Weighted clusters for the spin-1/2 XXZ model on the bilayer square-kagome lattice, J = (−1, −1, −1, −1), Δ = −4

Spins 1/2 sit on the infinite bilayer square-kagome lattice. Its 2D cell has twelve sites (A1 to A4, B1 to B8), and B4(0,1) is B4 shifted by (0,1) cells. Each cell's 30 bonds form four symmetry classes:
class 1, J₁ = −1: A1–B1, A1–B2, A1–B4(0,1), A1–B5(0,1), A2–B3, A2–B6(0,1), A2–B7, A2–B8(0,1), A3–B1, A3–B2(−1,0), A3–B4, A3–B5(−1,0), A4–B3(−1,0), A4–B6, A4–B7, A4–B8(−1,0) (in a layer, making separate nets)
class 2, J₂ = −1: B1–B2, B1–B4, B2–B5, B3–B7, B3–B8, B4–B5, B6–B7, B6–B8 (in a layer, making squares)
class 3, J₃ = −1: A1–A2, A3–A4 (rungs, making dimers)
class 4, J₄ = −1: B1–B7, B2–B3, B4–B6, B5–B8 (rungs, making dimers)
H = Σ J (SˣᵢSˣⱼ + SʸᵢSʸⱼ + Δ SᶻᵢSᶻⱼ) counts each bond once, with Δ = −4 and ħ = 1. Bound the ground-state energy per site, e.

Bounds are rounded outwards (lower ones down, upper ones up). Unless stated otherwise, gaps and percentages come from the printed numbers.

Let t₁, t₂, t₃, t₄ be the means of ⟨SˣSˣ + SʸSʸ⟩ over each class and z₁, z₂, z₃, z₄ those of ⟨SᶻSᶻ⟩ over each class. Then e = −(4/3)t₁ − (2/3)t₂ − (1/6)t₃ − (1/3)t₄ + (16/3)z₁ + (8/3)z₂ + (2/3)z₃ + (4/3)z₄. One bond splits by its total Sᶻ, with levels −1.5, −0.5, 1. Term by term, e ≥ −(5/2) × 1.5 = −3.7500.

Any state bounds e from above. These repeat a unit along the given cell vectors, perhaps with commuting or disjoint gates on top, so that interval arithmetic can evaluate them on the infinite lattice.
optimized unit | repeated by | e ≤
twelve unentangled spins | (1,0) (0,1) | −1.1666
twelve spins with 30 commuting gates exp(−iθSᶻSᶻ), one a bond, in local axes | (1,0) (0,1) | −1.2863
one 16-site and one 8-site cluster | (1,1) (1,−1) | −1.3457
one 16-site and one 8-site cluster joined by four 4-site gates | (1,1) (1,−1) | −1.3551

For Anderson's cluster bound, spread one cell's total couplings, −16 for t₁, −8 for t₂, −2 for t₃, −4 for t₄, 64 for z₁, 32 for z₂, 8 for z₃ and 16 for z₄, over the matching terms in a cluster, to make an operator W. Averaged over its symmetry copies, ⟨W⟩ = 12e in the ground state, so e ≥ λ/12 for its lowest eigenvalue λ. The weights can be tuned, and other terms added with weights that cancel over equivalent places, since neither changes that average. These are five of 38 clusters tried with tuned weights, each the best trade-off of bound and simplicity in its size range, except IV, picked as a weaker contrast:
I, a class-1 bond with five of its seven neighbours: A1, B1, B2, A2, B7, B4, A3
II, a class-1 bond with its seven neighbours: A1, B1, B2, A2, B7, B4, A3, B4(0,1), B5(0,1)
III, a class-1 bond with its seven neighbours and three further sites: A1, B1, B2, A2, B7, B4, A3, B4(0,1), B5(0,1), B3, B6, A4
IV, a square with eight of its ten neighbours: B1, B2, B3, B7, B4, B5, B6, B8, A3, A4, A3(1,0), A4(1,0)
V, B1 with its five neighbours and eight further sites: B1, B7, B2, B4, A1, A3, B3, B6, A2, A4, B2(−1,0), B4(0,1), B5(−1,0), B5(0,1)

The table has certified lower bounds on e, with the number of free weights in brackets. The gap is from a row's best bound to the best trial state's energy, relative to that energy's magnitude, 1.3551.
cluster | sites | bonds by class | equal weights | tuned weights | added pair terms | added four-site terms | gap | seconds
I | 7 | 5+2+1+1 | −1.7093 | −1.5041 (10) | −1.5000 (20) | −1.4960 (97) | 10% | 0.4
II | 9 | 7+3+1+1 | −1.7119 | −1.4558 (16) | −1.4530 (34) | not run | 7.2% | 0.8
III | 12 | 10+5+2+3 | −1.5690 | −1.4398 (32) | −1.4339 (84) | not run | 5.8% | 12
IV | 12 | 8+8+2+4 | −1.9475 | −1.5628 (2) | −1.5543 (4) | not run | 15% | 1
V | 14 | 12+6+2+3 | −1.5820 | −1.4335 (16) | −1.4291 (44) | not run | 5.5% | 21
On V, tuned weights close 65% of the gap from −1.5820 and added pair terms 1.9%. The 9 sites of II beat the 12 of IV by 0.1013.

Number the sites of I from 1 to 7. Each row's terms share its weight evenly.
for | terms | equal weight | mean in a ground state of that W | tuned weight
t₁ | 1–2 | −3.2 | 0.188 | −8.95
t₁ | 1–3 | −3.2 | 0.229 | −0.93
t₁ | 2–7 | −3.2 | 0.144 | −6.28
t₁ | 4–5 | −3.2 | 0.292 | −1.31
t₁ | 6–7 | −3.2 | 0.432 | 1.47
t₂ | 2–3 | −4 | 0.226 | −3.39
t₂ | 2–6 | −4 | 0.174 | −4.61
t₃ | 1–4 | −2 | 0.194 | −2
t₄ | 2–5 | −4 | 0.172 | −4
z₁ | 1–2 | 12.8 | −0.130 | 20.11
z₁ | 1–3 | 12.8 | −0.014 | 16.45
z₁ | 2–7 | 12.8 | 0.027 | 16.32
z₁ | 4–5 | 12.8 | −0.220 | −1.39
z₁ | 6–7 | 12.8 | −0.196 | 12.51
z₂ | 2–3 | 16 | −0.095 | 17.18
z₂ | 2–6 | 16 | −0.078 | 14.82
z₃ | 1–4 | 8 | −0.167 | 8
z₄ | 2–5 | 16 | −0.174 | 16
Equal weights let z₁ be −0.220 on 4–5 but 0.027 on the equivalent 2–7. Tuning gives these two terms the weights −1.4 and 16, and both means become −0.113 in a mixture of the tuned W's lowest states. For total Sᶻ = 1/2, 3/2, 5/2, 7/2, W's lowest levels are −18.0524, −17.8876, −13.8710, 30.0000. With these rounded weights, interval Cholesky factorization proves W ≥ −18.0525, so e ≥ −1.5044. The table's −1.5041 comes from a separate certificate, with the weights tuned to seven decimals.

That optimum still tells apart operators that the lattice makes equivalent. Added terms equalize the sets (a), (b) and (c) in turn, each the best of up to four tried, using seven of the ten further free weights.
set | added terms | mean just before its turn | weight
(a) | Sᶻ₃Sᶻ₅ | −0.009 | 0.92
(a) | Sᶻ₅Sᶻ₆ | −0.026 | −0.92
(b) | Sᶻ₁Sᶻ₅ | 0.087 | −2.28
(b) | Sᶻ₂Sᶻ₄ | 0.084 | −2.94
(b) | Sᶻ₃Sᶻ₄ | 0.092 | 5.2
(b) | Sᶻ₅Sᶻ₇ | 0.085 | 0.02
(c) | SˣSˣ + SʸSʸ on 1–5 | 0.109 | −2.59
(c) | SˣSˣ + SʸSʸ on 2–4 | 0.120 | 1.33
(c) | SˣSˣ + SʸSʸ on 3–4 | 0.113 | −0.22
(c) | SˣSˣ + SʸSʸ on 5–7 | 0.119 | 1.48
The 18 earlier weights are now −9.79, 1.18, −7.2, −1.67, 1.48, −2.56, −5.44, −2, −4, 19.79, 24.44, 13.58, −4.04, 10.23, 20.65, 11.35, 8, 16. With this rounding, W ≥ −18.0061, so e ≥ −1.5006, a gain of 0.0038. With unrounded weights, the three steps bring 26%, 37% and 37% of the gain. The table's −1.5000 comes from a separate certificate, with all 20 free weights tuned to seven decimals.

The best lower bound is the table's entry for V with added pair terms, whose certificate isn't printed. So −1.4291 ≤ e ≤ −1.3551, which is 0.1885 to 0.2625 below the unentangled state's −1.1666. Diagonalizing 12 sites with periods (1,0) (0,1) gives an uncertified −1.4050.
uncertified mean | optimum of cluster V | best trial state | difference × coefficient in e
t₁ | 0.1316 | 0.0785 | 0.0708
t₂ | 0.1472 | 0.0932 | 0.0360
t₃ | 0.2733 | 0.3557 | −0.0137
t₄ | 0.2632 | 0.1712 | 0.0307
z₁ | −0.0724 | −0.0415 | 0.1648
z₂ | −0.0920 | −0.1544 | −0.1664
z₃ | −0.1964 | −0.2193 | −0.0153
z₄ | −0.1947 | −0.2194 | −0.0329
The last column adds up to 0.0740, which is cluster V's gap.

Retuning cluster III, without added terms, at other values of Δ gives these bounds, beside some of its uncertified means:
Δ | e ≥ | z₁ | z₂ | z₃ | z₄
−7 | −2.2489 | −0.08 | −0.09 | −0.23 | −0.23
−6 | −1.9715 | −0.08 | −0.09 | −0.22 | −0.22
−5 | −1.7002 | −0.08 | −0.09 | −0.21 | −0.21
−3 | −1.1989 | −0.07 | −0.08 | −0.16 | −0.15
−2 | −0.9909 | −0.06 | −0.07 | −0.11 | −0.11
0 | −0.7054 | −0.04 | −0.04 | −0.04 | −0.03
Used as a trial state at another Δ, the original ground state has energy e + (−(4/3)z₁ − (2/3)z₂ − (1/6)z₃ − (1/3)z₄)(Δ + 4), which can't be below that row's bound. Since e ≤ −1.3551, Δ = −2 gives (4/3)z₁ + (2/3)z₂ + (1/6)z₃ + (1/3)z₄ ≤ (−0.9909 + 1.3551)/(−2) ≤ −0.182 and Δ = −7 gives (4/3)z₁ + (2/3)z₂ + (1/6)z₃ + (1/3)z₄ ≥ (−2.2489 + 1.3551)/3 ≥ −0.298.